Handy–Bessis bounds for the well x⁶ + 3x²

A particle on the whole line has H = ½p² + V, with V = x⁶ + 3x² and ħ = m = 1. Bound the lowest level, E₀.

Bounds, including derived ones, are rounded outwards (lower ones down, upper ones up). Widths come from the printed numbers.

The lowest state has no node, so μₜ = ∫xᵗψ dx are the moments of a positive measure. For a test function h, (H − E)h = R with
  R = −0.5h″ + (x⁶ + 3x² − E)h.
At E = E₀, ∫Rψ dx = 0. Taking h = xᵗ for even t gives
  μₜ₊₆ + 3μₜ₊₂ − Eμₜ − 0.5t(t − 1)μₜ₋₂ = 0
With μ₀ = 1, in terms of E, μ₂ and μ₄,
  μ₆ = E − 3μ₂
  μ₈ = 1 + Eμ₂ − 3μ₄
  μ₁₀ = −3E + 15μ₂ + Eμ₄
  μ₁₂ = −3 + E² − 6Eμ₂ + 24μ₄
  μ₁₄ = 38E − 129μ₂ + E²μ₂ − 6Eμ₄

Their Hankel matrix must be positive. For instance,
  μ₂μ₆ − μ₄² = Eμ₂ − 3μ₂² − μ₄² ≥ 0
  μ₄μ₈ − μ₆² = −E² + 6Eμ₂ + μ₄ − 9μ₂² + Eμ₂μ₄ − 3μ₄² ≥ 0
Where that fails, some h has R > 0, which the integral above forbids at E₀. At E = 0.8,
  h = x⁴ − 3x² + 3.4
  h″ = 12x² − 6
  R = x¹⁰ − 3x⁸ + 6.4x⁶ − 9.8x⁴ + 6.6x² + 0.28
R is positive, with minimum 0.28 at x = 0. As h > 0 too, the local energy E + R/h exceeds E, and E₀ > 0.8 (Barta).
At E = 1.5,
  h = x⁶ − 5x⁴ + 10x² − 7.1
  h″ = 30x⁴ − 60x² + 20
  R = x¹² − 5x¹⁰ + 13x⁸ − 23.6x⁶ + 22.5x⁴ − 6.3x² + 0.65
R is positive, with minimum 0.12 at x ≈ ±0.435. Here h changes sign at x ≈ ±1.22. Kept only where h < 0, so that hR < 0, the test function is a trial state of energy below E, so E₀ < 1.5.
The table has the best bounds found as more moments are used, each with an exactly checked h. Diagonalization guides the search for E. The interval's width is relative to the first excitation energy, E₁ − E₀ ≈ 2.86.

moments up to | largest parity block | E₀ | width | seconds
x⁶ | 2 | ≥ −0.1 | — | 0.02
x⁸ | 3 | ≥ −0.1 | — | 0.02
x¹⁰ | 3 | ≥ 0.95 | — | 0.02
x¹² | 4 | [0.95, 1.46] | 0.18 | 0.02
x¹⁴ | 4 | [1.274, 1.46] | 0.065 | 0.03
x¹⁶ | 5 | [1.274, 1.327] | 0.019 | 0.03
x²⁰ | 6 | [1.305, 1.3134] | 0.0029 | 0.03
x²⁴ | 7 | [1.31101, 1.31155] | 1.9×10⁻⁴ | 0.04
x²⁸ | 8 | [1.311444, 1.311476] | 1.1×10⁻⁵ | 0.07
x³² | 9 | [1.311458, 1.3114654] | 2.6×10⁻⁶ | 0.09
x⁴⁰ | 11 | [1.31146381, 1.31146384] | 1.0×10⁻⁸ | 0.1

Any positive factor may multiply both the measure and the test function, which changes the recursion. With moments up to x¹⁴, and factors scaled to the diagonalized state's size:

factor | E₀ | width
exp(−0.6x²) | [1.302, 1.324] | 0.0077
exp(−1.5x²) | [1.3082, 1.318] | 0.0034
exp(−4x²) | [0.2, 1.44] | 0.43
exp(−0.6x⁴) | ≤ 1.47 | —
exp(−1.5x⁴) | ≤ 1.357 | —
exp(−4x⁴) | ≤ 1.55 | —

With the factor exp(−1.5x²),
  R = −0.5h″ + 3xh′ + (x⁶ − 1.5x² + 1.5 − E)h
  μₜ₊₆ − 1.5μₜ₊₂ + [1.5(2t + 1) − E]μₜ − 0.5t(t − 1)μₜ₋₂ = 0
At E = 1.23,
  h = x² + 4
  h′ = 2x
  h″ = 2
  R = x⁸ + 4x⁶ − 1.5x⁴ + 0.27x² + 0.08
R is positive, with minimum 0.080 at x = 0. Also h > 0, so E₀ > 1.23.
At E = 1.38,
  h = x⁴ − x² − 6
  h′ = 4x³ − 2x
  h″ = 12x² − 2
  R = x¹⁰ − x⁸ − 7.5x⁶ + 13.62x⁴ − 3.12x² + 0.28
R is positive, with minimum 0.088 at x ≈ ±0.358. Here h changes sign at x ≈ ±1.73, so E₀ < 1.38.

moments up to | E₀ with this factor | width | seconds
x⁶ | ≥ 0.7 | — | 0.02
x⁸ | [1.25, 1.78] | 0.19 | 0.03
x¹⁰ | [1.25, 1.359] | 0.038 | 0.02
x¹² | [1.276, 1.318] | 0.015 | 0.02
x¹⁴ | [1.3082, 1.318] | 0.0034 | 0.02
x¹⁶ | [1.3108, 1.3144] | 0.0013 | 0.02
x²⁰ | [1.31122, 1.31154] | 1.1×10⁻⁴ | 0.03
x²⁴ | [1.311456, 1.311483] | 9.4×10⁻⁶ | 0.04
x²⁸ | [1.3114624, 1.3114646] | 7.7×10⁻⁷ | 0.04
x³² | [1.31146374, 1.31146392] | 6.3×10⁻⁸ | 0.05

Together, these bounds put E₀ in [1.31146381, 1.31146384]. E₀ is concave in the coefficient of x² in V, with slope ⟨x²⟩. The same method gives E₀ ≥ 1.2402404 at 2.6 and E₀ ≥ 1.3798548 at 3.4. The chords to E₀ ≤ 1.31146384 at 3 put ⟨x²⟩ in [0.1709, 0.1781], and diagonalization gives 0.1744.

Perturbation theory about the oscillator 4.5x², whose lowest state is exp(−1.5x²), multiplies that state by 1 + h₁ + h₂ + …, with
  h₁ = (13x² − 5x⁴ − 4x⁶)/72
  h₂ = (5170x² + 7705x⁴ − 2650x⁶ − 135x⁸ + 2664x¹⁰ + 720x¹²)/466560
Its partial sums, of the terms as rounded, compare with the best bounds on E₀ as follows.

order | energy term | sum | (sum − nearer bound)/(E₁ − E₀)
0 and 1 | 95/72 ≈ 1.31944 | 1.31944 | 0.0028
2 | −517/46656 ≈ −0.01108 | 1.30836 | −0.0011
3 | ≈ 0.00920 | 1.31756 | 0.0021
4 | ≈ −0.02370 | 1.29386 | −0.0062
5 | ≈ 0.09109 | 1.38495 | 0.026
6 | ≈ −0.49739 | 0.88756 | −0.15

Let E* be the lowest level for odd states. With test functions x exp(−1.5x²) h,
  R = −0.5h″ + (3x − x⁻¹)h′ + (x⁶ − 1.5x² + 4.5 − E)h
  μₜ₊₆ − 1.5μₜ₊₂ + [1.5(2t + 3) − E]μₜ − 0.5t(t + 1)μₜ₋₂ = 0
  μ₆ = −4.5 + E + 1.5μ₂
  μ₈ = 3 − 10.5μ₂ + Eμ₂ + 1.5μ₄
  μ₁₀ = −6.75 + 1.5E + 12.25μ₂ − 16.5μ₄ + Eμ₄
At E = 4,
  h = x⁶ − 10x⁴ + 16x² + 100
  h′ = 6x⁵ − 40x³ + 32x
  h″ = 30x⁴ − 120x² + 32
  R = x¹² − 10x¹⁰ + 14.5x⁸ + 133.5x⁶ − 170x⁴ + 54x² + 2
R is positive, with minimum 2.0 at x = 0. Also h > 0, so E* > 4.
At E = 4.25,
  h = x⁴ − 0.8x² − 5.8
  h′ = 4x³ − 1.6x
  h″ = 12x² − 1.6
  R = x¹⁰ − 0.8x⁸ − 7.3x⁶ + 13.45x⁴ − 6.3x² + 0.95
R is positive, with minimum 0.067 at x ≈ ±0.565. Here h changes sign at x ≈ ±1.69, so E* < 4.25.
Moments up to x³² put E* in [4.1706824, 4.17068385], and E* − E₀ in [2.85921856, 2.85922004].